# Superexchange as a rigorous lower bound: two S–H σ bonds of hydrogen sulfide with its S–H2 and S–H3 bonds stretched to 1.90 Å

Hydrogen sulfide (H₂S, SMILES S), with its S–H2 and S–H3 bonds stretched from 1.33 to 1.90 Å. We keep 4 electrons in 4 atom-centred combinations of RHF/cc-pVDZ orbitals, and freeze the other 14. They are 1 = p(S→H2), 2 = s(H2), 3 = p(S→H3), 4 = s(H3). Only the Coulomb integrals (pp|qq) and the larger exchange integrals (pq|pq) are kept, and the mean field of the others is included in h.

H = Σ h_pq E_pq + ½ Σ (pq|rs) (E_pq E_rs − δ_qr E_ps), where E_pq = a†_p↑ a_q↑ + a†_p↓ a_q↓. It is defined by these rounded integrals, in units of 10 millihartree, with h_pq = h_qp and (pq|rs) = (qp|rs) = (rs|pq). Any others are zero.
h11 = −150, h22 = −129, h33 = −150, h44 = −129, h12 = −14, h13 = −2, h14 = −2, h23 = −2, h24 = −1, h34 = −14
(11|11) = 52, (11|22) = 32, (11|33) = 45, (11|44) = 25, (22|22) = 70, (22|33) = 25, (22|44) = 19, (33|33) = 52, (33|44) = 32, (44|44) = 70
(13|13) = 4

Proved bounds are rounded outwards, and the gaps between them come from the printed numbers. Means, estimates and other approximate numbers below are rounded one at a time, so a list of them can miss its exact total in the last digit, and one that shows as zero may just be small. The bounds and gains that are used to compare choices come from unrounded coefficients, so a proof with rounded ones can differ from them. Choices that are combined are tuned again together, so their gains do not simply add.

The aim is to bound the lowest energy E of 4 electrons from below, starting from the limit of weak hopping. Write n_p = E_pp, T_pq = E_pq + E_qp and S_p for the spin in orbital p, with numbers in place of subscripts, as in T12.

## Charges, spins and hops

An exchange integral K = (pq|pq) contributes −2K S_p·S_q − ½ K n_p n_q, and also moves a pair between the occupations (n_p, n_q) = (2, 0) and (0, 2) with the amplitude K. Adding K to the energy of each of those two makes that pair hopping a square. Dropping these squares leaves
H ≥ D − 14 T12 − 2 T13 − 2 T14 − 2 T23 − T24 − 14 T34 − 8 S1·S3,
where D depends only on the occupations. It is Σ h_pp n_p, plus (pp|pp) for each doubly occupied orbital, plus ((pp|qq) − ½ K) n_p n_q for each p < q, less K where they hold (2, 0) or (0, 2).

Writing the occupations of orbitals 1 to 4 in a row, D is lowest for 1111, where it is −382. If the hops t T_pq between two singly occupied orbitals lead to occupations that are higher by Δ and Δ′, second-order perturbation theory lowers their singlet by J ≈ 2t²/Δ + 2t²/Δ′. That is Anderson's superexchange, which is an estimate and not a bound.

| hop | t | rise in D | estimated J |
| --- | --- | --- | --- |
| T12 | −14 | 23 (to 2011), 35 (to 0211) | 28.24 |
| T13 | −2 | 5 (to 2101), 5 (to 0121) | 3.20 |
| T14 | −2 | 30 (to 2110), 42 (to 0112) | 0.46 |
| T23 | −2 | 42 (to 1201), 30 (to 1021) | 0.46 |
| T24 | −1 | 51 (to 1210), 51 (to 1012) | 0.08 |
| T34 | −14 | 23 (to 1120), 35 (to 1102) | 28.24 |

## A trial state

H is small enough to diagonalize numerically, so we use the ground state to choose the total spin and up to six ways to pair the spins. Start from a spin state Φ with the occupations 1111, creating the electrons in the order of their orbitals. A bracket [pq] means that the spins of p and q are ↑↓ − ↓↑. Then mix in the hops, with amplitudes that are tuned between 0 and twice the estimate −t/Δ, and rounded:
Φ = 5[12][34] − [13][24]
X = 0.42 E12 + 0.32 E21 + 0.01 E13 + 0.01 E31 + 0.08 E14 + 0.08 E32 + 0.04 E24 + 0.04 E42 + 0.42 E34 + 0.32 E43
ψ = (1 + X + X²/2) Φ
Summing exactly over its determinants gives, for the main couplings and hops,
⟨S1·S2⟩ ≈ −0.57, ⟨S1·S3⟩ ≈ 0.06, ⟨S3·S4⟩ ≈ −0.57
⟨T12⟩ ≈ 1.62, ⟨T34⟩ ≈ 1.62
The hops contribute −45.427 to its energy and the rest of H −370.026, both rounded up, so E ≤ −415.45.

## Completing the square on each hop

When orbitals p and q hold two electrons, T_pq connects only their singlet |s⟩ to |20⟩ and |02⟩, each with the amplitude √2. For any α, α′ > 0 take the vectors x = α|20⟩ + √2 t|s⟩ and y = α′|02⟩ + √2 t|s⟩. The nonnegative operator xx†/α + yy†/α′ is then that part of t T_pq, plus α|20⟩⟨20| + α′|02⟩⟨02| + J|s⟩⟨s|. When they hold one or three electrons, T_pq has the eigenvalues ±1, so t T_pq + |t| ≥ 0. Altogether,
t T_pq ≥ −F(n_p, n_q) − J |s⟩⟨s|, with J = 2t²/α + 2t²/α′,
where F(2, 0) = α, F(0, 2) = α′, F = |t| when n_p + n_q is odd, and F = 0 otherwise. On singly occupied orbitals |s⟩⟨s| = ¼ − S_p·S_q.

A larger α gives a smaller J, but it is taken from the energy of the ionic occupations, which mustn't sink below the rest. So α can be about Δ, less |t| for each other hop that the transfer leaves with an odd number of electrons, plus the spin energy that the transfer destroys. Occupations with two transfers limit the sum of two α, and at a fixed sum, Σ t²/α is least with each α in proportion to |t|. These values were tuned numerically, and each J is rounded up. To allow for rounding, the tuning for a proof keeps 1.5 millihartree to spare on all the occupations but those of Φ.

| hop | Σ of the sizes of the other hops at its ends | α | α′ | J |
| --- | --- | --- | --- | --- |
| T12 | 7 | 38 | 41 | 19.88 |
| T13 | 32 | 2.8 | 2.8 | 5.72 |
| T14 | 31 | 11 | 20 | 1.13 |
| T23 | 31 | 20 | 11 | 1.13 |
| T24 | 32 | 1.4 | 1.4 | 2.86 |
| T34 | 7 | 38 | 41 | 19.88 |

Now H is at least D − Σ F plus spin terms. These are −J/4 for each hop whose orbitals are both singly occupied, and the Heisenberg model
19.88 S1·S2 − 2.28 S1·S3 + 1.13 S1·S4 + 1.13 S2·S3 + 2.86 S2·S4 + 19.88 S3·S4

## Bounding the spins

Each S_p·S_q lies between −¾ and ¼, which gives about −34.23. But a spin can't satisfy all its couplings at once, so split the model into clusters and bound each whole. Three spins with the couplings a, b and c have their lowest doublet at −(a + b + c)/4 − ½ √(a² + b² + c² − ab − bc − ca), because adding (a + b + c)/4 leaves an operator whose square is constant on doublets. The formula for three spins also gives the lowest singlet of four spins, with a, b, c = J12 + J34, J13 + J24, J14 + J23 in terms of their couplings. Every level of four spins that isn't a singlet appears among the four states with one spin down.

- 19.88 S1·S2 − 2.28 S1·S3 + 1.13 S1·S4 + 1.13 S2·S3 + 2.86 S2·S4 + 19.88 S3·S4 has a, b, c = 39.76, 0.58, 2.26, so the lowest singlet is near −29.83, the lowest state with one spin down near −10.36 and the state with all spins up near 10.65. It is at least −29.84.

With −J/4 for each hop between lone spins, summed and rounded down, the spin terms in 1111 are at least −29.84 − 12.65 = −42.49.

## Checking the occupations

An empty or doubly occupied orbital has no spin, so it drops out of its clusters, and what is left of each is bounded in the same way, rounding down. What remains is a classical problem: to find the lowest total among the 19 ways to occupy the orbitals. The closest contenders are these.

| occupations | D − D(1111) | Σ F | spin terms, at least | total |
| --- | --- | --- | --- | --- |
| 1111 | 0 | 0 | −42.49 | −42.49 |
| 2011 and one more with the same numbers | 23 | 45 | −19.88 | −41.88 |
| 2002 and one more with the same numbers | 42 | 83.2 | 0 | −41.2 |
| 2020 | 58 | 98 | 0 | −40 |
| 0202 | 82 | 122 | 0 | −40 |

The other 12 have totals of at least −32.88. Hence E ≥ −382 − 42.49 = −424.49.

The lower bound is at most 9.04 below the upper bound. Evaluating each nonnegative part in ψ shows where that slack lies.

| part | slack |
| --- | --- |
| the squares for T12 | 1.38 |
| the squares for T34 | 1.38 |
| the squares for the weaker hops | 4.48 |
| the squares for pair hopping | 0.16 |
| the bounds on the spin terms | 0.27 |
| occupations whose total isn't the lowest | 1.37 |

## Letting α depend on the other orbitals

A transfer can cost much less once other electrons have moved, and a single α has to respect the cheapest case. The least rise in D for each of the main hops between lone spins, first from 1111 and then from any occupations with one electron at each of its ends, is: T12, 23 and 7; T13, 5 and −9; T14, 30 and 28; T23, 30 and 28; T24, 51 and 37; T34, 23 and 7.

The other orbitals' occupations commute with T_pq, so its squares may depend on them. When they differ from those in 1111, use other values β and β′ in place of α and α′. The singlet then costs 2t²/β + 2t²/β′, and any excess over J, rounded up, becomes F(1, 1).

With everything optimized again and nothing rounded, the bound would be about −424.03 without any β. From there, using β for one hop would gain (computed, not proved): T12, 1.45; T13, 1.29; T14, 0.21; T23, 0.21; T24, 0.70; T34, 1.45. Doing it for all of these would gain 2.71. A hop can help with others though not alone, so start from all of them, and leave out each in turn, smallest gain first, if nine tenths of that total remains. Do it for T12, T13, T24 and T34.

| hop | α | α′ | J | β, β′ and F(1, 1) |
| --- | --- | --- | --- | --- |
| T12 | 35 | 47 | 19.55 | 38, 41, 0.33 |
| T13 | 8.1 | 8.1 | 1.98 | 0.4, 0.4, 38.02 |
| T14 | 10 | 19 | 1.23 | none |
| T23 | 19 | 10 | 1.23 | none |
| T24 | 18 | 18 | 0.23 | 0.92, 0.92, 4.12 |
| T34 | 35 | 47 | 19.55 | 38, 41, 0.33 |

The clusters become
- 19.55 S1·S2 − 6.02 S1·S3 + 1.23 S1·S4 + 1.23 S2·S3 + 0.23 S2·S4 + 19.55 S3·S4 has a, b, c = 39.1, −5.79, 2.46, so the lowest singlet is near −29.64, the lowest state with one spin down near −11.84 and the state with all spins up near 8.94. It is at least −29.64.

With −J/4 for each hop between lone spins, summed and rounded down, the spin terms in 1111 are at least −29.64 − 10.95 = −40.59.

| occupations | D − D(1111) | Σ F | spin terms, at least | total |
| --- | --- | --- | --- | --- |
| 1111 | 0 | 0 | −40.59 | −40.59 |
| 2101 and one more with the same numbers | 5 | 44.22 | −0.24 | −39.46 |
| 2011 and one more with the same numbers | 23 | 42.33 | −19.56 | −38.89 |
| 1102 and one more with the same numbers | 35 | 54.33 | −19.56 | −38.89 |
| 2002 and one more with the same numbers | 42 | 80.32 | 0 | −38.32 |
| 1210 and one more with the same numbers | 51 | 88.02 | −2.01 | −39.03 |
| 2020 | 58 | 96 | 0 | −38 |
| 0202 | 82 | 120 | 0 | −38 |

The other 6 have totals of at least −12.24. Hence E ≥ −382 − 40.59 = −422.59.

The lower bound is at most 7.14 below the upper bound. Evaluating each nonnegative part in ψ shows where that slack lies.

| part | slack |
| --- | --- |
| the squares for T12 | 1.22 |
| the squares for T34 | 1.22 |
| the squares for the weaker hops | 3.74 |
| the squares for pair hopping | 0.16 |
| the bounds on the spin terms | 0.05 |
| occupations whose total isn't the lowest | 0.75 |

## Result

So −422.59 ≤ E ≤ −415.45 is proved for this Hamiltonian. The window is 7.14 wide (about 71 millihartree). Diagonalizing in floating point gives E ≈ −416.79, which isn't part of the proof.

# The same method for two S–H σ bonds of hydrogen sulfide with its S–H2 and S–H3 bonds stretched to 2.80 Å

Hydrogen sulfide (H₂S, SMILES S), with its S–H2 and S–H3 bonds stretched from 1.33 to 2.80 Å. We keep 4 electrons in 4 atom-centred combinations of RHF/cc-pVDZ orbitals, and freeze the other 14. They are 1 = p(S→H2), 2 = s(H2), 3 = p(S→H3), 4 = s(H3). Only the Coulomb integrals (pp|qq) and the larger exchange integrals (pq|pq) are kept, and the mean field of the others is included in h.

H = Σ h_pq E_pq + ½ Σ (pq|rs) (E_pq E_rs − δ_qr E_ps), where E_pq = a†_p↑ a_q↑ + a†_p↓ a_q↓. It is defined by these rounded integrals, in units of 10 millihartree, with h_pq = h_qp and (pq|rs) = (qp|rs) = (rs|pq). Any others are zero.
h11 = −128, h22 = −104, h33 = −128, h44 = −104, h12 = −4, h34 = −4
(11|11) = 47, (11|22) = 22, (11|33) = 41, (11|44) = 18, (22|22) = 63, (22|33) = 18, (22|44) = 13, (33|33) = 47, (33|44) = 22, (44|44) = 63
(13|13) = 3

The aim is to bound the lowest energy E of 4 electrons from below, starting from the limit of weak hopping.

## Charges, spins and hops

An exchange integral K = (pq|pq) contributes −2K S_p·S_q − ½ K n_p n_q, and also moves a pair between the occupations (n_p, n_q) = (2, 0) and (0, 2) with the amplitude K. Adding K to the energy of each of those two makes that pair hopping a square. Dropping these squares leaves
H ≥ D − 4 T12 − 4 T34 − 6 S1·S3,
where D depends only on the occupations. It is Σ h_pp n_p, plus (pp|pp) for each doubly occupied orbital, plus ((pp|qq) − ½ K) n_p n_q for each p < q, less K where they hold (2, 0) or (0, 2).

Writing the occupations of orbitals 1 to 4 in a row, D is lowest for 1111, where it is −331.5.

| hop | t | rise in D | estimated J |
| --- | --- | --- | --- |
| T12 | −4 | 27.5 (to 2011), 38.5 (to 0211) | 1.99 |
| T34 | −4 | 27.5 (to 1120), 38.5 (to 1102) | 1.99 |

## A trial state

H is small enough to diagonalize numerically, so we use the ground state to choose the total spin and up to six ways to pair the spins. Start from a spin state Φ with the occupations 1111, creating the electrons in the order of their orbitals. A bracket [pq] means that the spins of p and q are ↑↓ − ↓↑. Then mix in the hops, with amplitudes that are tuned between 0 and twice the estimate −t/Δ, and rounded:
Φ = 10[12][34] − 3[13][24]
X = 0.14 E12 + 0.1 E21 + 0.14 E34 + 0.1 E43
ψ = (1 + X + X²/2) Φ
Summing exactly over its determinants gives, for the main couplings and hops,
⟨S1·S2⟩ ≈ −0.64, ⟨S1·S3⟩ ≈ 0.17, ⟨S3·S4⟩ ≈ −0.64
⟨T12⟩ ≈ 0.80, ⟨T34⟩ ≈ 0.80
The hops contribute −6.4373 to its energy and the rest of H −329.6029, both rounded up, so E ≤ −336.04.

## Completing the square on each hop

These values were tuned numerically, and each J is rounded up.

| hop | Σ of the sizes of the other hops at its ends | α | α′ | J |
| --- | --- | --- | --- | --- |
| T12 | 0 | 26 | 26 | 2.47 |
| T34 | 0 | 26 | 26 | 2.47 |

Now H is at least D − Σ F plus spin terms. These are −J/4 for each hop whose orbitals are both singly occupied, and the Heisenberg model
2.47 S1·S2 − 6 S1·S3 + 2.47 S3·S4

## Bounding the spins

Each S_p·S_q lies between −¾ and ¼, which gives about −5.21. But a spin can't satisfy all its couplings at once, so split the model into clusters and bound each whole.

- 2.47 S1·S2 − 6 S1·S3 + 2.47 S3·S4 has a, b, c = 4.94, −6, 0, so the lowest singlet is near −4.48, the lowest state with one spin down near −2.74 and the state with all spins up near −0.27. It is at least −4.48.

With −J/4 for each hop between lone spins, summed and rounded down, the spin terms in 1111 are at least −4.48 − 1.24 = −5.72.

## Checking the occupations

What remains is a classical problem: to find the lowest total among the 19 ways to occupy the orbitals. The closest contenders are these.

| occupations | D − D(1111) | Σ F | spin terms, at least | total |
| --- | --- | --- | --- | --- |
| 1111 | 0 | 0 | −5.72 | −5.72 |
| 2101 and one more with the same numbers | 4.5 | 8 | 0 | −3.5 |
| 2011 and one more with the same numbers | 27.5 | 26 | −2.48 | −0.98 |
| 2002 and one more with the same numbers | 46.5 | 52 | 0 | −5.5 |

The other 12 have totals of at least 10.02. Hence E ≥ −331.5 − 5.72 = −337.22.

The lower bound is at most 1.18 below the upper bound.

| part | slack |
| --- | --- |
| the squares for T12 | 0.19 |
| the squares for T34 | 0.19 |
| the squares for pair hopping | 0.00 |
| the bounds on the spin terms | 0.01 |
| occupations whose total isn't the lowest | 0.80 |
| rounding of the total and of the rows above | −0.01 |

## Letting α depend on the other orbitals

The least rise in D for each of the main hops between lone spins, first from 1111 and then from any occupations with one electron at each of its ends, is: T12, 27.5 and 8; T34, 27.5 and 8.

The other orbitals' occupations commute with T_pq, so its squares may depend on them. When they differ from those in 1111, use other values β and β′ in place of α and α′.

With everything optimized again and nothing rounded, the bound would be about −337.18 without any β. From there, using β for one hop would gain (computed, not proved): T12, 1.01; T34, 1.01. Doing it for all of these would gain 1.06. A hop can help with others though not alone, so start from all of them, and leave out each in turn, smallest gain first, if nine tenths of that total remains. Do it for T34.

| hop | α | α′ | J | β, β′ and F(1, 1) |
| --- | --- | --- | --- | --- |
| T12 | 27 | 38 | 2.03 | none |
| T34 | 30 | 41 | 1.85 | 12, 23, 2.21 |

The clusters become
- 2.03 S1·S2 − 6 S1·S3 + 1.85 S3·S4 has a, b, c = 3.88, −6, 0, so the lowest singlet is near −3.78, the lowest state with one spin down near −2.48 and the state with all spins up near −0.53. It is at least −3.79.

With −J/4 for each hop between lone spins, summed and rounded down, the spin terms in 1111 are at least −3.79 − 0.97 = −4.76.

| occupations | D − D(1111) | Σ F | spin terms, at least | total |
| --- | --- | --- | --- | --- |
| 1111 | 0 | 0 | −4.76 | −4.76 |
| 2101 and one more with the same numbers | 4.5 | 8 | 0 | −3.5 |
| 2011 | 27.5 | 29.21 | −1.86 | −3.57 |
| 1120 | 27.5 | 30 | −2.04 | −4.54 |
| 0211 | 38.5 | 40.21 | −1.86 | −3.57 |
| 1102 | 38.5 | 41 | −2.04 | −4.54 |
| 2002 and one more with the same numbers | 46.5 | 50 | 0 | −3.5 |

The other 10 have totals of at least 23.5. Hence E ≥ −331.5 − 4.76 = −336.26.

The lower bound is at most 0.22 below the upper bound.

| part | slack |
| --- | --- |
| the squares for T12 | 0.02 |
| the squares for T34 | 0.05 |
| the squares for pair hopping | 0.00 |
| the bounds on the spin terms | 0.02 |
| occupations whose total isn't the lowest | 0.12 |
| rounding of the total and of the rows above | 0.01 |

## Result

So −336.26 ≤ E ≤ −336.04 is proved for this Hamiltonian. The window is 0.22 wide (about 2.2 millihartree). Diagonalizing in floating point gives E ≈ −336.07, which isn't part of the proof.

# The same method for 6 electrons in 5 orbitals of triplet ethenethiol with its C1–C2 bond stretched to 2.45 Å

Triplet ethenethiol (C₂H₄S, SMILES C=CS, with its heavy atoms numbered from the left), with its C1–C2 bond stretched from 1.42 to 2.45 Å. We keep 6 electrons in 5 atom-centred combinations of ROHF/def2-SVP orbitals of the triplet, and freeze the other 26. They are 1 = sp(C1→C2), 2 = sp(C2→C1), 3 = p(S), 4 = sp(C2), 5 = p(C1). Only the Coulomb integrals (pp|qq) and the larger exchange integrals (pq|pq) are kept, and the mean field of the others is included in h.

H = Σ h_pq E_pq + ½ Σ (pq|rs) (E_pq E_rs − δ_qr E_ps), where E_pq = a†_p↑ a_q↑ + a†_p↓ a_q↓. It is defined by these rounded integrals, in millihartree, with h_pq = h_qp and (pq|rs) = (qp|rs) = (rs|pq). Any others are zero.
h11 = −1823, h22 = −2056, h33 = −1647, h44 = −1914, h55 = −1614, h12 = −117, h13 = −9, h14 = −1, h15 = 9, h23 = 43, h24 = −43, h25 = 1, h34 = −80, h35 = 2, h45 = 5
(11|11) = 611, (11|22) = 311, (11|33) = 159, (11|44) = 242, (11|55) = 505, (22|22) = 651, (22|33) = 247, (22|44) = 516, (22|55) = 243, (33|33) = 478, (33|44) = 262, (33|55) = 140, (44|44) = 590, (44|55) = 198, (55|55) = 556
(15|15) = 42, (24|24) = 43

The aim is to bound the lowest energy E of 6 electrons from below, starting from the limit of weak hopping.

## Charges, spins and hops

An exchange integral K = (pq|pq) contributes −2K S_p·S_q − ½ K n_p n_q, and also moves a pair between the occupations (n_p, n_q) = (2, 0) and (0, 2) with the amplitude K. Adding K to the energy of each of those two makes that pair hopping a square. Dropping these squares leaves
H ≥ D − 117 T12 − 9 T13 − T14 + 9 T15 + 43 T23 − 43 T24 + T25 − 80 T34 + 2 T35 + 5 T45 − 84 S1·S5 − 86 S2·S4,
where D depends only on the occupations. It is Σ h_pp n_p, plus (pp|pp) for each doubly occupied orbital, plus ((pp|qq) − ½ K) n_p n_q for each p < q, less K where they hold (2, 0) or (0, 2).

Writing the occupations of orbitals 1 to 5 in a row, D is lowest for 11211, where it is −6634.5.

| hop | t | rise in D | estimated J |
| --- | --- | --- | --- |
| T12 | −117 | 345.5 (to 20211), 294.5 (to 02211) | 172.2 |
| T13 | −9 | 345 (to 21111) | none |
| T14 | −1 | 356.5 (to 21201), 360.5 (to 01221) | 0.0 |
| T15 | 9 | 26 (to 21210), 89 (to 01212) | 8.1 |
| T23 | 43 | 251.5 (to 12111) | none |
| T24 | −43 | 55.5 (to 12201), 110.5 (to 10221) | 100.1 |
| T25 | 1 | 303.5 (to 12210), 417.5 (to 10212) | 0.0 |
| T34 | −80 | 233.5 (to 11121) | none |
| T35 | 2 | 368 (to 11112) | none |
| T45 | 5 | 345.5 (to 11220), 404.5 (to 11202) | 0.3 |

## A trial state

H is small enough to diagonalize numerically, so we use the ground state to choose the total spin and up to six ways to pair the spins. Start from a spin state Φ with the occupations 11211, creating the electrons in the order of their orbitals. A bracket [pq] means that the spins of p and q are ↑↓ − ↓↑. Then mix in the hops, with amplitudes that are tuned between 0 and twice the estimate −t/Δ, and rounded:
Φ = 2[12][45] + [14][25]
X = 0.29 E12 + 0.3 E21 + 0.05 E13 − 0.03 E15 − 0.03 E51 − 0.15 E23 + 0.28 E24 + 0.21 E42 + 0.32 E43 − 0.01 E45 − 0.01 E54
ψ = (1 + X + X²/2) Φ
Summing exactly over its determinants gives, for the main couplings and hops,
⟨S1·S2⟩ ≈ −0.53, ⟨S1·S5⟩ ≈ 0.14
⟨T12⟩ ≈ 1.50, ⟨T23⟩ ≈ −0.25, ⟨T24⟩ ≈ 0.07, ⟨T34⟩ ≈ 0.51
The hops contribute −232.48 to its energy and the rest of H −6575.48, both rounded up, so E ≤ −6807.9.

## Completing the square on each hop

These values were tuned numerically, and each J is rounded up.

| hop | Σ of the sizes of the other hops at its ends | α | α′ | J |
| --- | --- | --- | --- | --- |
| T12 | 106 | 297 | 255 | 199.6 |
| T13 | 252 | 310 | 10 | 16.8 |
| T14 | 263 | 108 | 9.2 | 0.3 |
| T15 | 135 | 11 | 9.6 | 31.7 |
| T23 | 252 | 357 | 46 | 90.8 |
| T24 | 247 | 54 | 50 | 142.5 |
| T25 | 219 | 42 | 123 | 0.1 |
| T34 | 103 | 85 | 621 | 171.3 |
| T35 | 147 | 2.1 | 17 | 4.3 |
| T45 | 136 | 11 | 12 | 8.8 |

A hop that has an odd number of electrons in 11211 itself would lose a whole |t| there. But its two values of F need only have a product of at least t², so move most of the cost to the other side:
T13: F(2, 1) = 97 and F(1, 2) = 0.9
T23: F(2, 1) = 100 and F(1, 2) = 18.5
T34: F(1, 2) = 171 and F(2, 1) = 37.5
T35: F(1, 2) = 4.6 and F(2, 1) = 0.9

Now H is at least D − Σ F plus spin terms. These are −J/4 for each hop whose orbitals are both singly occupied, and the Heisenberg model
199.6 S1·S2 + 16.8 S1·S3 + 0.3 S1·S4 − 52.3 S1·S5 + 90.8 S2·S3 + 56.5 S2·S4 + 0.1 S2·S5 + 171.3 S3·S4 + 4.3 S3·S5 + 8.8 S4·S5

## Bounding the spins

In 11211 only orbitals 1, 2, 4 and 5 have spins, so concentrate on the couplings among those, and bound each of the others by itself. Each S_p·S_q lies between −¾ and ¼, which gives about −212.1. But a spin can't satisfy all its couplings at once, so split the model into clusters and bound each whole.

- 199.6 S1·S2 + 0.3 S1·S4 − 52.3 S1·S5 + 56.5 S2·S4 + 0.1 S2·S5 + 8.8 S4·S5 has a, b, c = 208.4, 0.4, 4.2, so the lowest singlet is near −156.3, the lowest state with one spin down near −155.0 and the state with all spins up near 53.3. It is at least −156.4.

With −J/4 for each hop between lone spins, summed and rounded down, the spin terms in 11211 are at least −156.4 − 95.8 = −252.2.

## Checking the occupations

What remains is a classical problem: to find the lowest total among the 45 ways to occupy the orbitals. The closest contenders are these.

| occupations | D − D(11211) | Σ F | spin terms, at least | total |
| --- | --- | --- | --- | --- |
| 11211 | 0 | 57.8 | −252.2 | −310 |
| 20220 | 112.5 | 417.1 | 0 | −304.6 |
| 02202 | 120.5 | 425.6 | 0 | −305.1 |
| 11121 | 233.5 | 220 | −321.9 | −308.4 |
| 02112 | 291.5 | 427.2 | −171.4 | −307.1 |
| 20121 | 371.5 | 673 | −4.4 | −305.9 |
| 21021 | 877.5 | 1150 | −0.2 | −272.7 |
| 02022 | 963.5 | 1268.8 | 0 | −305.3 |
| 22020 | 1048.5 | 1352 | 0 | −303.5 |

The other 36 have totals of at least −259.3. Hence E ≥ −6634.5 − 310 = −6944.5.

The lower bound is at most 136.6 below the upper bound.

| part | slack |
| --- | --- |
| the squares for T12 | 24.8 |
| the squares for T23 | 9.8 |
| the squares for T24 | 14.8 |
| the squares for T34 | 6.0 |
| the squares for the weaker hops | 15.2 |
| the squares for pair hopping | 0.7 |
| the bounds on the spin terms | 19.5 |
| occupations whose total isn't the lowest | 45.6 |
| rounding of the total and of the rows above | 0.2 |

## Letting α depend on the other orbitals

The least rise in D for each of the main hops between lone spins, first from 11211 and then from any occupations with one electron at each of its ends, is: T12, 294.5 and −284; T14, 356.5 and −198; T15, 26 and 2; T24, 55.5 and −33.5; T25, 303.5 and −251; T45, 345.5 and −233.

The other orbitals' occupations commute with T_pq, so its squares may depend on them. When they differ from those in 11211, use other values β and β′ in place of α and α′.

With everything optimized again and nothing rounded, the bound would be about −6942.0 without any β. From there, using β for one hop would gain (computed, not proved): T12, 45.3; T14, 0.0; T15, 0.4; T24, 10.6; T25, 0.0; T45, 5.0. Doing it for all of these would gain 51.3. A hop can help with others though not alone, so start from all of them, and leave out each in turn, smallest gain first, if nine tenths of that total remains. Do it for T12 and T24.

| hop | α | α′ | J | β, β′ and F(1, 1) |
| --- | --- | --- | --- | --- |
| T12 | 404 | 409 | 134.8 | 225, 199, 124.5 |
| T13 | 282 | 16 | 10.7 | none |
| T14 | 91 | 7.2 | 0.3 | none |
| T15 | 7.2 | 8.4 | 41.8 | none |
| T23 | 512 | 73 | 57.9 | none |
| T24 | 83 | 88 | 86.6 | 58, 52, 48.3 |
| T25 | 25 | 132 | 0.1 | none |
| T34 | 84 | 468 | 179.8 | none |
| T35 | 2.9 | 25 | 3.1 | none |
| T45 | 10 | 11 | 9.6 | none |

T13: F(2, 1) = 158 and F(1, 2) = 0.6
T23: F(2, 1) = 100 and F(1, 2) = 18.5
T34: F(1, 2) = 101 and F(2, 1) = 63.4
T35: F(1, 2) = 4.4 and F(2, 1) = 1

The clusters become
- 134.8 S1·S2 + 0.3 S1·S4 − 42.2 S1·S5 + 0.6 S2·S4 + 0.1 S2·S5 + 9.6 S4·S5 has a, b, c = 144.4, 0.4, −41.6, so the lowest singlet is near −110.3, the lowest state with one spin down near −100.9 and the state with all spins up near 25.8. It is at least −110.3.

With −J/4 for each hop between lone spins, summed and rounded down, the spin terms in 11211 are at least −110.3 − 68.3 = −178.6.

| occupations | D − D(11211) | Σ F | spin terms, at least | total |
| --- | --- | --- | --- | --- |
| 11211 | 0 | 83.5 | −178.6 | −262.1 |
| 21210 | 26 | 264.3 | −22.2 | −260.5 |
| 12201 | 55.5 | 292.6 | −21.1 | −258.2 |
| 20220 | 112.5 | 370.1 | 0 | −257.6 |
| 11121 | 233.5 | 274.5 | −219.4 | −260.4 |
| 02112 | 291.5 | 369.8 | −179.9 | −258.2 |
| 02211 | 294.5 | 543.4 | −9.6 | −258.5 |
| 21111 | 345 | 333.3 | −272.4 | −260.7 |
| 20211 | 345.5 | 595.4 | −9.6 | −259.5 |
| 02022 | 963.5 | 1219.6 | 0 | −256.1 |

The other 35 have totals of at least −255.9. Hence E ≥ −6634.5 − 262.1 = −6896.6.

The lower bound is at most 88.7 below the upper bound.

| part | slack |
| --- | --- |
| the squares for T12 | 5.0 |
| the squares for T23 | 11.8 |
| the squares for T24 | 12.6 |
| the squares for T34 | 24.7 |
| the squares for the weaker hops | 17.4 |
| the squares for pair hopping | 0.7 |
| the bounds on the spin terms | 9.1 |
| occupations whose total isn't the lowest | 7.3 |
| rounding of the total and of the rows above | 0.1 |

## Result

So −6896.6 ≤ E ≤ −6807.9 is proved for this Hamiltonian. The window is 88.7 millihartree wide. Diagonalizing in floating point gives E ≈ −6809.6, which isn't part of the proof.